Ising square-lattice fragment of seven spins with a uniform cavity mode

With Pauli matrices X, Y, Z, and no cut-off on the quanta, whose energy is the unit,
H = h + a†a + gV(a + a†), g = 0.2,
h = X₁ + X₂ + X₃ + X₄ + X₅ + X₆ + X₇ + Z₁Z₂ + Z₂Z₃ + Z₂Z₆ + Z₃Z₄ + Z₄Z₅ + Z₄Z₆ + Z₄Z₇,
V = Z₁ + Z₂ + Z₃ + Z₄ + Z₅ + Z₆ + Z₇.
Enclose the lowest energy E.

Bounds are rounded outwards (lower ones down, upper ones up). Gaps come from the printed numbers.

h has the lowest level −9.2066. With |A|² = A†A, dropping |a + gV|² leaves h − 0.04V² ≥ −9.444, where
V² = 7 + 2(Z₁Z₂ + Z₁Z₃ + Z₁Z₄ + Z₁Z₅ + Z₁Z₆ + Z₁Z₇ + Z₂Z₃ + Z₂Z₄ + Z₂Z₅ + Z₂Z₆ + Z₂Z₇ + Z₃Z₄ + Z₃Z₅ + Z₃Z₆ + Z₃Z₇ + Z₄Z₅ + Z₄Z₆ + Z₄Z₇ + Z₅Z₆ + Z₅Z₇ + Z₆Z₇).
The bound ignores the commutators
C = [h, V] = −2i(Y₁ + Y₂ + Y₃ + Y₄ + Y₅ + Y₆ + Y₇),
D = [V, C] = −4(X₁ + X₂ + X₃ + X₄ + X₅ + X₆ + X₇),
C†C = 28 + 8(Y₁Y₂ + Y₁Y₃ + Y₁Y₄ + Y₁Y₅ + Y₁Y₆ + Y₁Y₇ + Y₂Y₃ + Y₂Y₄ + Y₂Y₅ + Y₂Y₆ + Y₂Y₇ + Y₃Y₄ + Y₃Y₅ + Y₃Y₆ + Y₃Y₇ + Y₄Y₅ + Y₄Y₆ + Y₄Y₇ + Y₅Y₆ + Y₅Y₇ + Y₆Y₇).

Eigenstates have ⟨[H, Va]⟩ = ⟨(C − V)a − gV²⟩ = 0. Adding cg times this and its adjoint turns the square into |a + g(1 − c)V − gcC|², and leaves h − g²[(1 + c²)V² − c(1 − c)D + c²C†C]. Its lowest level, a lower bound on E for any c, is at least −9.416 at c = 0.05, −9.399 at 0.1, −9.393 at 0.15, −9.399 at 0.2 and −9.416 at 0.25 (near the best of eleven values tried, 90 ms in all). For c = 0.15 the operator is
h − 0.0409V² + 0.0051D − 0.0009C†C = −0.3115 + 0.9796(X₁ + X₂ + X₃ + X₄ + X₅ + X₆ + X₇) − 0.0072(Y₁Y₂ + Y₁Y₃ + Y₁Y₄ + Y₁Y₅ + Y₁Y₆ + Y₁Y₇ + Y₂Y₃ + Y₂Y₄ + Y₂Y₅ + Y₂Y₆ + Y₂Y₇ + Y₃Y₄ + Y₃Y₅ + Y₃Y₆ + Y₃Y₇ + Y₄Y₅ + Y₄Y₆ + Y₄Y₇ + Y₅Y₆ + Y₅Y₇ + Y₆Y₇) + 0.9182(Z₁Z₂ + Z₂Z₃ + Z₂Z₆ + Z₃Z₄ + Z₄Z₅ + Z₄Z₆ + Z₄Z₇) − 0.0818(Z₁Z₃ + Z₁Z₄ + Z₁Z₅ + Z₁Z₆ + Z₁Z₇ + Z₂Z₄ + Z₂Z₅ + Z₂Z₇ + Z₃Z₅ + Z₃Z₆ + Z₃Z₇ + Z₅Z₆ + Z₅Z₇ + Z₆Z₇).

The adiabatic bound works with the coordinate q = (a + a†)/2 instead. The zero-point energy of an oscillator of frequency κ gives a†a ≥ (1 − κ²)q² − (1 − κ)/2, and what is left can be minimized at each q. The lowest level of h + 0.4qV is concave in q, so it lies above its chords, and its slope is at most 2.8 in size. At q = 0, ±0.2, …, ±1.6 it is at least −9.207, −9.3, −9.453, −9.621, −9.797, −9.981, −10.17, −10.365, −10.564. With κ = 0.6 the worst piece is −9.093 − 0.88q + 0.64q² − 0.2, at q ≈ 0.688, so E ≥ −9.596. A finer and wider grid gives −9.595 at κ = 0.6, and a coherent state at q = 0.4 gives E ≤ −9.292.

Ritz gives −9.337 with 1 quantum, −9.3584 with 2 and −9.361349 with 4. From below, E ≥ x if every 128×128 pivot Fₙ = h + n − x − (n + 1)g²VFₙ₊₁⁻¹V is positive, where a completed square shows Fₙ ≥ n/2 for large n. With that and Ritz at 19 quanta, E is in [−9.3613679, −9.3613678] (0.6 s). Relative to the shift from h's level (≈ 0.155) the gaps are 53% (square), 20% (commutator) and 151% (adiabatic).

uncertified means | h | V² | D | C†C
lowest level at c = 0 | −9.20 | 6.19 | 17.08 | 32.78
at c = 0.15 | −9.19 | 6.23 | 16.74 | 32.94
Ritz state, with ⟨a†a⟩ ≈ 0.14 | −9.16 | 6.22 | 16.45 | 33.62

As g varies, with the lower bounds on the left:
g | square | commutator (c) | adiabatic (κ) | E | coherent state
0.05 | −9.221 | −9.218 (0.15) | −9.253 (0.92) | [−9.216, −9.215] | −9.206
0.1 | −9.265 | −9.251 (0.15) | −9.346 (0.82) | [−9.243, −9.242] | −9.206
0.15 | −9.338 | −9.309 (0.15) | −9.460 (0.7) | [−9.290, −9.289] | −9.228
0.2 | −9.444 | −9.393 (0.15) | −9.595 (0.6) | [−9.362, −9.361] | −9.292
0.3 | −9.771 | −9.663 (0.15) | −9.934 (0.35) | [−9.601, −9.600] | −9.537
0.4 | −10.291 | −10.118 (0.15) | −10.426 (0.2) | [−10.031, −10.030] | −9.977